Local energies of the spin-(1, ½) Ising dimerized J₁–J₂ chain with single-ion anisotropy and a field along x

Each cell n ∈ ℤ has spins aₙ and bₙ of lengths 1 and ½ (ħ = 1), and

H = Σₙ [−aᶻₙbᶻₙ − 0.25 bᶻₙaᶻₙ₊₁ − 0.5 (aᶻₙaᶻₙ₊₁ + bᶻₙbᶻₙ₊₁ + aˣₙ + bˣₙ) + (aᶻₙ)²].

Bound the ground-state energy per cell, e, by Barta's inequality with Jastrow functions.

Bounds are rounded outwards (lower ones down, upper ones and ⟨H⟩ up). Gaps come from the printed bounds.

No off-diagonal element in the z basis is positive. The ground state is then nonnegative, so for any ψ > 0, e is an average of the local energy Hψ/ψ per cell over configurations, and at least its minimum. For spins of length s and z component m, put ψ = φ Π √binomial(2s, s + m). A step from m to m ± 1 then contributes s ∓ m in place of a square root. A pattern lists the sites in the order a₁, b₁, a₂, … and repeats. In patterns, +, 0 and − are m = 1, 0 and −1.

For φ = 1 the local energy is −1 on +↑, 0.25 on +↓, −0.875 on 0↑, −0.125 on +↑+↓ and −0.6875 on +↑0↑, and a search of all patterns finds nothing lower than −1.

For φ = Πₙ u^((aᶻₙ)²) v^(2 (aᶻₙbᶻₙ + bᶻₙaᶻₙ₊₁)), lowering aᶻₙ multiplies φ by u^(−2aᶻₙ + 1) v^(−2bᶻₙ₋₁ − 2bᶻₙ); lowering bᶻₙ, by v^(−2aᶻₙ − 2aᶻₙ₊₁) (with the values before the move).

pattern | local energy | at u = 3/4, v = 5/4
+↑ | −0.25 − 0.5u⁻¹v⁻² − 0.25v⁻⁴ | −0.7791
+↓ | 1 − 0.5u⁻¹v² − 0.25v⁴ | −0.6520
0↑ | −0.375 − 0.25(uv⁻² + uv²) | −0.7880
+↑+↓ | 0.625 − 0.5u⁻¹ − 0.125(v⁻⁴ + v⁴) | −0.3980

Each piece of the local energy depends on at most three consecutive spins, so a configuration is a path through overlapping words, and the lowest is a cycle. The table shows a few, including the lowest from a search of them all, the pattern 0↑, so e ≥ −0.7880.

For φ = Πₙ u^((aᶻₙ)²) v^(2 aᶻₙbᶻₙ) w^(aᶻₙaᶻₙ₊₁ + 2 bᶻₙbᶻₙ₊₁) t^(2 bᶻₙaᶻₙ₊₁), lowering aᶻₙ multiplies φ by u^(−2aᶻₙ + 1) v^(−2bᶻₙ) w^(−aᶻₙ₋₁ − aᶻₙ₊₁) t^(−2bᶻₙ₋₁); lowering bᶻₙ, by v^(−2aᶻₙ) w^(−2bᶻₙ₋₁ − 2bᶻₙ₊₁) t^(−2aᶻₙ₊₁).

pattern | local energy | at u = 3/5, v = 4/3, w = 4/3, t = 5/4
+↑ | −0.25 − 0.5u⁻¹v⁻¹w⁻²t⁻¹ − 0.25v⁻²w⁻²t⁻² | −0.5819
+↓ | 1 − 0.5u⁻¹vw⁻²t − 0.25v²w⁻²t² | −0.1719
0↑ | −0.125 − 0.25(w⁻² + uv⁻¹t⁻¹ + uvt) | −0.6056
+↑+↓ | 0.625 − 0.25(u⁻¹v⁻¹w⁻²t + u⁻¹vw⁻²t⁻¹) − 0.125(v⁻²w²t⁻² + v²w²t²) | −0.5420
+↑0↓ | 0.4375 − 0.25u⁻¹v⁻¹t − 0.125(v⁻²w² + w²t² + uv⁻¹w²t + uvw⁻²t⁻¹) | −0.5953
0↑0↓ | 0.125 − 0.25(w² + uv⁻¹t + uvt⁻¹) | −0.6201
+↑+↑+↓ | 1/3 − (1/6)(u⁻¹v⁻¹w⁻²t⁻¹ + u⁻¹v⁻¹w⁻²t + u⁻¹vw⁻²t⁻¹ + v⁻²t⁻²) − (1/12)v²w²t² | −0.5451

With words of five spins, the search finds no cycle below the pattern 0↑0↓, so e ≥ −0.6201.

A matrix-product state of bond dimension 32 gives e ≤ −0.525. Each row below optimizes one factor for every product of z components of its type and of even degree. Distances count places in the order above. The factors printed above were simplified, so a row of the same type can do better. A gap is the distance to −0.525 as a fraction of that bound's depth below the infinite-temperature energy of 2/3.

products | factors | e ≥ | gap | some lowest patterns | ⟨H⟩ in ψ | time
one site | 1 | −0.942 | 35% | +↑, 0↑ | −0.184 | 0.01 s
pairs, distance ≤ 1 | 3 | −0.777 | 21% | +↑, +↓, 0↑ | −0.434 | 0.01 s
pairs, distance ≤ 2 | 5 | −0.593 | 5.7% | +↑, 0↑, 0↓ | −0.511 | 0.02 s
pairs, distance ≤ 3 | 7 | −0.592 | 5.6% | +↑, 0↑, 0↓ | −0.5167 | 0.04 s
pairs, distance ≤ 4 | 9 | −0.574 | 4.1% | +↑, 0↑, 0↓ | −0.5180 | 0.1 s
pairs, distance ≤ 5 | 11 | −0.574 | 4.1% | +↑, 0↑, 0↓ | not computed | 0.5 s
degree ≤ 4, distance ≤ 2 | 9 | −0.570 | 3.8% | +↑, 0↑, 0↓ | −0.514 | 0.03 s
degree ≤ 4, distance ≤ 3 | 19 | −0.564 | 3.3% | +↑, 0↑, 0↓ | −0.5198 | 0.2 s

So local energies and that state give −0.564 ≤ e ≤ −0.525. The lower bound comes from the optimized factors of the row “degree ≤ 4, distance ≤ 3”, by a separate certificate that is not printed. For comparison, locally translation-invariant density matrices on five spins give e ≥ −0.547 (0.2 s), a gap of 0.022, which is 1.8 times narrower than the 0.039 of local energies. Altogether, with those density matrices, −0.547 ≤ e ≤ −0.525.